Hydrogen in a spherical cavity with a Robin wall: local-energy bounds

In atomic units, H = −½∇² − 1/r acts in the 3D continuum region r < 2, with ∂ψ/∂r = −½ψ at r = 2. Bound E, the lowest level with ℓ = 3, from both sides. Levels are counted within that sector.

Bounds are rounded outwards (lower ones down, upper ones up). Gaps come from the printed numbers.

Put r = 2x and write the radial function as r³ f(x). On 0 < x < 1,
  Hf = [−x f″ − 8f′ − 4f]/(8x).
The boundary condition is f′(1) = −4f(1). If f > 0 inside, E lies between the extremes of the local energy e = Hf/f (Barta). For e to stay finite, f needs f′(0) = −½f(0) (the cusp).

For f = a₀ + a₁x + a₂x² that means a₀ + 2a₁ = 0 and 4a₀ + 5a₁ + 6a₂ = 0, so f = 4 − 2x − x². Then e = (13 + 2x)/(16 − 8x − 4x²), which is least at x = 0 and greatest at x = 1, so 0.8125 ≤ E ≤ 3.75.

Degree 3 allows:
  f = 6 − 3x − 5x² + 3x³,
  f′ = −3 − 10x + 9x²,
  f″ = −10 + 18x,
  8x·Hf = 102x − 70x² − 12x³,
  e = (51 − 35x − 6x²)/(24 − 12x − 20x² + 12x³).
Expand both polynomials in x^j(1 − x)^(3 − j):
j | numerator | denominator | ratio
0 | 51 | 24 | 2.125
1 | 118 | 60 | 1.967
2 | 77 | 28 | 2.750
3 | 10 | 4 | 2.500
The denominators are positive, so f has no other zero and e is a weighted mean of the ratios. Rows 1 and 2, rounded outwards, prove 1.966 ≤ E ≤ 2.750. Subdivision sharpens that to 2.093 ≤ E ≤ 2.553, with e least near x = 0.17.

Degree 7 does better:
  f = 126 − 63x − 125x² + 59x³ + 52x⁴ − 28x⁵ − 6x⁶ + 4x⁷,
  f′ = −63 − 250x + 177x² + 208x³ − 140x⁴ − 36x⁵ + 28x⁶,
  f″ = −250 + 354x + 624x² − 560x³ − 180x⁴ + 168x⁵,
  8x·Hf = 2502x − 1270x² − 2524x³ + 1472x⁴ + 580x⁵ − 368x⁶ − 16x⁷,
  e = (1251 − 635x − 1262x² + 736x³ + 290x⁴ − 184x⁵ − 8x⁶)/(504 − 252x − 500x² + 236x³ + 208x⁴ − 112x⁵ − 24x⁶ + 16x⁷).
Expand both polynomials in x^j(1 − x)^(7 − j):
j | numerator | denominator | ratio
0 | 1251 | 504 | 2.48214
1 | 8122 | 3276 | 2.47924
2 | 21199 | 8572 | 2.47305
3 | 28686 | 11596 | 2.47378
4 | 21699 | 8752 | 2.47932
5 | 9228 | 3732 | 2.47267
6 | 2075 | 836 | 2.48206
7 | 188 | 76 | 2.47368
Rows 5 and 0, rounded outwards, prove 2.47266 ≤ E ≤ 2.48215.

The next level in the sector is Δ ≈ 6.18 higher. Polynomials fitted to flatten e about a numerical solution's energy, checked exactly, give:
degree | lower | upper | gap/Δ | seconds
4 | 2.37 | 2.58 | 0.034 | 0.007
6 | 2.4747 | 2.4783 | 5.8e-4 | 0.01
8 | 2.476467 | 2.476506 | 6.3e-6 | 0.02
10 | 2.47648627 | 2.47648655 | 4.5e-8 | 0.02

At E ≈ 2.4765 the eigenfunction's series begins 1 − 0.5x − 0.990x² + 0.462x³ + 0.404x⁴ − 0.180x⁵, and f/126 begins 1 − 0.5x − 0.992x² + 0.468x³ + 0.413x⁴ − 0.222x⁵. The printed f of degree 7 has ⟨r⟩ ≈ 1.665, against 1.665 for the eigenfunction (both uncertified). Its bounds are 0.0015 Δ apart, while its mean energy is only 2.4e-9 Δ above E (from unrounded values).

Local-energy bounds on the lowest level at four values of ℓ:
ℓ | lower | upper
0 | −0.6232 | −0.6231
1 | 0.2387 | 0.2388
2 | 1.2283 | 1.2284
3 | 2.4764 | 2.4765
So E lies above the lowest levels of ℓ = 0, 1 and 2.